A particle in a polyomino of 19 squares

A B C · ·
D E F G ·
H I J K L
M N O P ·
Q R S · ·

A to S are unit squares. Bound the lowest eigenvalue λ of the continuum −∇² in the lettered region, with ψ = 0 on its walls. How much does λ rise when one square is removed?

Bounds, including those on each rise, are rounded outwards (lower ones down, upper ones up). Gaps and rises come from the printed bounds.

Enlarging the region lowers λ, so the enclosing 5×5 box gives λ ≥ π²(1/25 + 1/25) ≥ 0.7895. Rounding it into a disc of the same area 19 also lowers it (Faber–Krahn), so λ ≥ 2.4048²π/19 ≥ 0.9562. Along a wall-to-wall chord of length ℓ, the kinetic energy is at least π²/ℓ² per unit probability. Summed over the axis-parallel chords through a point, 1/ℓ² is 1/25 + 1/25 = 2/25 in H, I and J; 1/25 + 1/16 = 41/400 in D, E, F, M, N and O; 1/25 + 1/9 = 34/225 in A, B, C, K, Q, R and S; 1/16 + 1/9 = 25/144 in G and P; 1/25 + 1 = 26/25 in L. So λ ≥ 2π²/25 ≥ 0.7895.

The inscribed 3×5 rectangle ABCDEFHIJMNOQRS gives λ ≤ 34π²/225 ≤ 1.492. A better trial state mixes the normalized ground states of two rectangles, each extended by zero: u₁ on ABCDEFHIJMNOQRS (3×5, level 1.492) and u₂ on DEFGHIJKMNOP (4×3, level 1.714). Where they overlap, (∫uᵢuⱼ, ∫∇uᵢ·∇uⱼ) is (0.807, 0.817) for u₁u₂. These are rounded to the safe side, and ψ = 5u₁ + 3u₂ has ∫ψ² ≥ 58.21 and ∫|∇ψ|² ≤ 77.236, so λ ≤ 1.327.

Hersch's method gives each shared edge its own number p, and adds p∫ψ² over that edge to the energy on one side and −p∫ψ² on the other, which changes nothing in total. Each square then separates into intervals with these Robin coefficients at their ends (∞ at walls), and λ is at least the lowest square's level. The table gives each interval's two coefficients and its ground state, with rounded constants and coordinates measured within the square, and adds up the exact levels, each rounded down.

square | x ends: ground state | y ends: ground state | level ≥
A | (∞, −0.75): sin(0.845x) | (−0.87, ∞): sin(0.616(1−y)) | 0.713 + 0.380 = 1.093
B | (0.75, 0.14): cos(0.871x − 0.71) | (−0.88, ∞): sin(0.593(1−y)) | 0.757 + 0.351 = 1.108
C | (−0.14, ∞): sin(1.48(1−x)) | (−1.34, ∞): sinh(1.05(1−y)) | 2.179 − 1.093 = 1.086
D | (∞, −0.75): sin(0.845x) | (−0.21, 0.87): cos(0.624y + 0.32) | 0.713 + 0.389 = 1.102
E | (0.75, 0.11): cos(0.851x − 0.72) | (−0.23, 0.88): cos(0.605y + 0.36) | 0.724 + 0.366 = 1.090
F | (−0.11, 1.04): cos(0.785x + 0.14) | (−0.3, 1.34): sin(0.685(1−y) + 0.47) | 0.616 + 0.469 = 1.085
G | (−1.04, ∞): sinh(0.348(1−x)) | (−0.55, ∞): sin(1.11(1−y)) | −0.121 + 1.234 = 1.113
H | (∞, −0.76): sin(0.828x) | (0.21, 0.21): cos(0.637y − 0.32) | 0.686 + 0.405 = 1.091
I | (0.76, 0.04): cos(0.806x − 0.76) | (0.23, 0.23): cos(0.666y − 0.33) | 0.649 + 0.442 = 1.091
J | (−0.04, 0.71): cos(0.722x + 0.055) | (0.3, 0.3): cos(0.756y − 0.38) | 0.520 + 0.571 = 1.091
K | (−0.71, 2.97): sin(0.293(1−x) + 0.098) | (0.55, 0.55): cos(1.00y − 0.50) | 0.086 + 1.006 = 1.092
L | (−2.97, ∞): sinh(2.95(1−x)) | (∞, ∞): sin(πy) | −8.726 + 9.869 = 1.143
M | (∞, −0.75): sin(0.845x) | (0.87, −0.21): cos(0.624y − 0.95) | 0.713 + 0.389 = 1.102
N | (0.75, 0.11): cos(0.851x − 0.72) | (0.88, −0.23): cos(0.605y − 0.97) | 0.724 + 0.366 = 1.090
O | (−0.11, 1.04): cos(0.785x + 0.14) | (1.34, −0.3): sin(0.685y + 0.47) | 0.616 + 0.469 = 1.085
P | (−1.04, ∞): sinh(0.348(1−x)) | (∞, −0.55): sin(1.11y) | −0.121 + 1.234 = 1.113
Q | (∞, −0.75): sin(0.845x) | (∞, −0.87): sin(0.616y) | 0.713 + 0.380 = 1.093
R | (0.75, 0.14): cos(0.871x − 0.71) | (∞, −0.88): sin(0.593y) | 0.757 + 0.351 = 1.108
S | (−0.14, ∞): sin(1.48(1−x)) | (∞, −1.34): sinh(1.05y) | 2.179 − 1.093 = 1.086

Hence λ ≥ 1.085, set by F and O. Subdividing tightens this. Each row below uses the optimal p on its grid for the lower bound, and Rayleigh–Ritz with piecewise biquadratic functions for the upper one. Graded parts grow as 1:3:5:… from both ends.

parts per side | numbers p | functions | lower | upper | gap/upper | time
1 | 28 | 57 | 1.092 | 1.142 | 4.4% | 9 ms
2 equal | 132 | 265 | 1.110 | 1.137 | 2.4% | 20 ms
4 equal | 568 | 1137 | 1.122 | 1.135 | 1.1% | 60 ms
8 equal | 2352 | 4705 | 1.1286 | 1.1340 | 0.48% | 0.2 s
8 graded | 2352 | 4705 | 1.1307 | 1.1336 | 0.26% | 0.2 s
16 graded | 9568 | 19137 | 1.13266 | 1.13347 | 0.071% | 1.3 s

The certificate's 1.085 closes 73% of the gap between Faber–Krahn's 0.9562 and the upper bound 1.13347.

Removing a square can only raise λ. The same method encloses the new level, here for seven of the squares, favouring the well-occupied ones, beside the (uncertified) probability that each held before. Rises are measured from [1.13266, 1.13347].

removed | probability | lower | upper | rise
B | 2.0% | 1.296 | 1.299 | 14% to 15%
C | 1.0% | 1.261 | 1.264 | 11% to 12%
E | 12% | 1.755 | 1.760 | 54% to 56%
F | 8.9% | 1.709 | 1.713 | 50% to 52%
I | 19% | 2.676 | 2.689 | 136% to 138%
J | 17% | 2.295 | 2.300 | 102% to 104%
K, which cuts off L | 3.8% | 1.425 | 1.427 | 25% to 26%